Six impenetrable particles of unequal masses

Point particles of masses 2, 2, 6, 6, 4 and 3 keep that order in a hard box of length 1. H = −Σ(1/mᵢ)∂ᵢ², and ψ vanishes at every contact, so this is a billiard in a 6-simplex. Bound its ground energy E, in units of π².

Bounds are rounded outwards (lower ones down, upper ones up). Percentages come from the printed bounds.

Equal masses m are free fermions with E = 91/m, and adding mass lowers E, so 91/6 ≤ E ≤ 91/2.

Let s₀, …, s₆ be the gaps. Their product φ is positive, and its local energy Hφ/φ, whose minimum is a lower bound (Barta), is 1/(s₀s₁) + 1/(s₁s₂) + 1/(3s₂s₃) + 1/(3s₃s₄) + 1/(2s₄s₅) + 2/(3s₅s₆). Apply AM–GM with the weights (8, 6, 4, 4, 4, 7)/33. The resulting monomial is least at s = (8, 14, 10, 8, 8, 11, 7)/66, so π²E ≥ 8×33³/(7⁷·8²⁴·10¹⁰·11¹¹·12⁶·14¹⁴·16¹²·21⁷·24⁸)^(1/33), or E ≥ 17.48.

Dropping the kinetic energy of every (k + 1)-th particle turns it into a wall that may stand anywhere. A block between walls costs e/length², and by Hölder the blocks together cost at least (Σ∛e)³. Unequal blocks are triangles and tetrahedra, certified by finite elements. Their e and all cube roots are rounded down.

k | frozen particles | blocks' masses and e | cost
1 | 1, 3, 5 | (2) 1/2; (6) 1/6; (3) 1/3 | (0.793 + 0.550 + 0.693)³ ≥ 8.439
1 | 2, 4, 6 | (2) 1/2; (6) 1/6; (4) 1/4 | (0.793 + 0.550 + 0.629)³ ≥ 7.668
2 | 1, 4 | (2, 6) 1.555; (4, 3) 1.450 | (1.158 + 1.131)³ ≥ 11.99
2 | 2, 5 | (2) 1/2; (6, 6) 5/6; (3) 1/3 | (0.793 + 0.941 + 0.693)³ ≥ 14.29
2 | 3, 6 | (2, 2) 5/2; (6, 4) 1.031 | (1.357 + 1.010)³ ≥ 13.26
3 | 1, 5 | (2, 6, 6) 3.665; (3) 1/3 | (1.541 + 0.693)³ ≥ 11.14
3 | 2, 6 | (2) 1/2; (6, 6, 4) 2.713 | (0.793 + 1.394)³ ≥ 10.46
3 | 3 | (2, 2) 5/2; (6, 4, 3) 3.419 | (1.357 + 1.506)³ ≥ 23.46
3 | 4 | (2, 2, 6) 5.063; (4, 3) 1.450 | (1.717 + 1.131)³ ≥ 23.10

Each particle moves in k of its k + 1 rows, so E ≥ 8.439 + 7.668 ≥ 16.10, E ≥ (11.99 + 14.29 + 13.26)/2 ≥ 19.77 and E ≥ (11.14 + 10.46 + 23.46 + 23.10)/3 ≥ 22.72. From above, try Πsᵃ, with a power a for each gap.

gap | adjacent Σ1/m | a | Σ(1/m)/(2a − 1) | mean s
s₀ | 1/2 | 3/2 | 1/4 | 4/27 = 0.148
s₁ | 1/2 + 1/2 = 1 | 7/4 | 2/5 | 4.5/27 = 0.167
s₂ | 1/2 + 1/6 = 2/3 | 3/2 | 1/3 | 4/27 = 0.148
s₃ | 1/6 + 1/6 = 1/3 | 5/4 | 2/9 | 3.5/27 = 0.130
s₄ | 1/6 + 1/4 = 5/12 | 5/4 | 5/18 | 3.5/27 = 0.130
s₅ | 1/4 + 1/3 = 7/12 | 3/2 | 7/24 | 4/27 = 0.148
s₆ | 1/3 | 5/4 | 2/9 | 3.5/27 = 0.130

With Σ(2a + 1) = 27 and the fourth column's sum, Dirichlet's integral gives π²E ≤ 26×25×(719/360)/4. A polynomial factor improves on it:

degree | terms | E ≤ | excess over 23.46 | time
0 | 1 | 32.89 | 40% | 5 ms
1 | 7 | 32.64 | 39% | 5 ms
2 | 28 | 30.13 | 28% | 7 ms
3 | 84 | 29.66 | 26% | 10 ms

So 23.46 ≤ E ≤ 29.66, where the lower bound is the cost of freezing particle 3, since each row is a bound by itself. The last trial state has the mean gaps (0.141, 0.178, 0.156, 0.125, 0.132, 0.147, 0.121).